Positive kernels for the spin-½ chain with Heisenberg couplings 1/r⁶

Each site n ∈ ℤ has a spin Sₙ of length ½ (ħ = 1), and

H = Σₙ Σᵣ J(r) Sₙ·Sₙ₊ᵣ,

with J(r) = 1/r⁶ for every r ≥ 1. Bound the ground-state energy per site, e, with no cut-off on the range.

Bounds are rounded outwards (lower ones down, upper ones up), and each term of a lower bound, such as the self-energy, is rounded down. Gaps and percentages come from the printed numbers.

For a block of ℓ adjacent spins with total spin T, let Q(ℓ) = T² ≥ 0. Summed over positions, it holds each pair at distance r < ℓ with weight 2(ℓ − r), and each Sₙ² with weight ℓ. Since J = 1, 1/64, 1/729, 1/4096, 1/15625, 1/46656, … is convex, the numbers a(ℓ) = [J(ℓ − 1) − 2J(ℓ) + J(ℓ + 1)]/2 are positive: a(4) ≈ 0.000474, a(5) ≈ 0.0000688, a(6) ≈ 0.0000148, a(7) ≈ 4.12×10⁻⁶, …. Per site, the sum of a(ℓ)Q(ℓ) over ℓ ≥ 4 is ½G(0) Sₙ² + Σᵣ G(r) Sₙ·Sₙ₊ᵣ, where G equals J for r ≥ 3 and continues inwards along a straight line, G(2) = 7463/2985984, G(1) = 1805/497664 and G(0) = 14197/2985984. G is called a positive kernel because this operator is nonnegative. Odd blocks have half-integer spin and Q ≥ 3/4, but the 0.00006 or so that this adds is left out here.

Taking that operator out of H leaves J − G = 495859/497664 at r = 1 and 39193/2985984 at r = 2, and the self-energy −(14197/5971968) Sₙ² = −14197/7962624. Apart from that constant, this is the sum of the translates of

K = (495859/995328) (S₁·S₂ + S₂·S₃) + (39193/2985984) S₁·S₃,

and so at least K's lowest level per site. The sectors of K begin at −0.49491 for total spin ½ (2 multiplets) and 0.252 for 3/2 (1). So e ≥ −0.495 − 0.0018 = −0.4968.

A matrix-product state of bond dimension 24, with blocks of over 49 spins bounded piecewise by Cauchy–Schwarz, gives e ≤ −0.4404. It has ⟨Q(4)⟩ = 0.77, ⟨Q(5)⟩ = 0.90, ⟨Q(6)⟩ = 0.85, ⟨Q(7)⟩ = 0.94 and ⟨Q(12)⟩ = 0.98. Its Σ a(ℓ)[⟨Q(ℓ)⟩ − min Q(ℓ)] over 4 ≤ ℓ ≤ 49 is 0.00039, which is 0.7% of the gap from −0.4404 down to −0.4968.

Using only blocks with ℓ ≥ 6 gives G(0), …, G(4) ≈ 0.000277, 0.000234, 0.000192, 0.000149, 0.000107, so J − G ≈ 0.9998, 0.0154, 0.0012, 0.0001. Sharing each remaining term unevenly among its copies on five spins gives

K = 0.2 S₁·S₂ + 0.2999 S₂·S₃ + 0.2999 S₃·S₄ + 0.2 S₄·S₅ + 0.05 S₁·S₃ − 0.0846 S₂·S₄ + 0.05 S₃·S₅ + 0.0006 S₁·S₄ + 0.0006 S₂·S₅ + 0.0001 S₁·S₅.

The sectors of K begin at −0.46425 for total spin ½, −0.267 for 3/2 and 2033/8000 ≈ 0.254 for 5/2. So e ≥ −0.4643 − 0.0002 (self-energy) − 0.0001 (rounding of the couplings) = −0.4646, leaving out the odd blocks' gain of about 4×10⁻⁶.

Below, couplings that fit in a cluster are bounded by minimizing over density matrices with equal left and right marginals. The longer ones are each set to their least value, −0.75 J(r), or absorbed in a kernel that equals J at those distances. It is the straight line, or an optimized one that may hold any squares of weighted sums of 25 adjacent spins and reweight the odd blocks. A gap is the distance to −0.4404 as a fraction of |e| ≈ 0.4404.

spins | ΣJ beyond the cluster | bond by bond | gap | straight line | gap | optimized | gap | its time
3 | 0.0017 | −0.498 | 13% | −0.4967 | 13% | −0.4967 | 13% | 0.1 s
4 | 0.00035 | −0.498 | 13% | −0.4967 | 13% | −0.4967 | 13% | 0.1 s
5 | 0.00010 | −0.4643 | 5.4% | −0.4642 | 5.4% | −0.4642 | 5.4% | 0.1 s
6 | 0.000038 | −0.4643 | 5.4% | −0.4642 | 5.4% | −0.4642 | 5.4% | 0.1 s
7 | 0.000017 | −0.454 | 3.1% | −0.454 | 3.1% | −0.454 | 3.1% | 0.4 s
8 | 8.2×10⁻⁶ | −0.454 | 3.1% | −0.454 | 3.1% | −0.454 | 3.1% | 0.2 s
9 | 4.4×10⁻⁶ | −0.4488 | 1.9% | −0.4488 | 1.9% | −0.4488 | 1.9% | 0.6 s
10 | 2.5×10⁻⁶ | −0.4488 | 1.9% | −0.4488 | 1.9% | −0.4488 | 1.9% | 6 s

Altogether −0.4488 ≤ e ≤ −0.4404. The lower bound comes from the table's optimized entry for ten spins, by a separate certificate that is not printed. On ten spins the treatment of the far bonds hardly matters. The kernels there, and the uncertified means of Sₙ·Sₙ₊ᵣ, are:

r | J | straight-line G | optimized G | mean with the optimized G | in the trial state
0 | – | 0.0000054 | 0.0000692 | – | –
1 | 1.0 | 0.0000049 | 0.0000592 | −0.452 | −0.443
2 | 0.016 | 0.0000045 | 0.0000532 | 0.190 | 0.181
3 | 0.0014 | 0.0000040 | 0.0000470 | −0.172 | −0.149
4 | 0.00024 | 0.0000036 | 0.0000407 | 0.128 | 0.102
5 | 0.000064 | 0.0000032 | 0.0000344 | −0.139 | −0.091
6 | 0.000021 | 0.0000027 | 0.0000281 | 0.128 | 0.072
7 | 8.5×10⁻⁶ | 0.0000023 | 0.0000218 | −0.172 | −0.066
8 | 3.8×10⁻⁶ | 0.0000019 | 0.0000155 | 0.190 | 0.056
9 | 1.9×10⁻⁶ | 0.0000014 | 0.0000093 | −0.452 | −0.052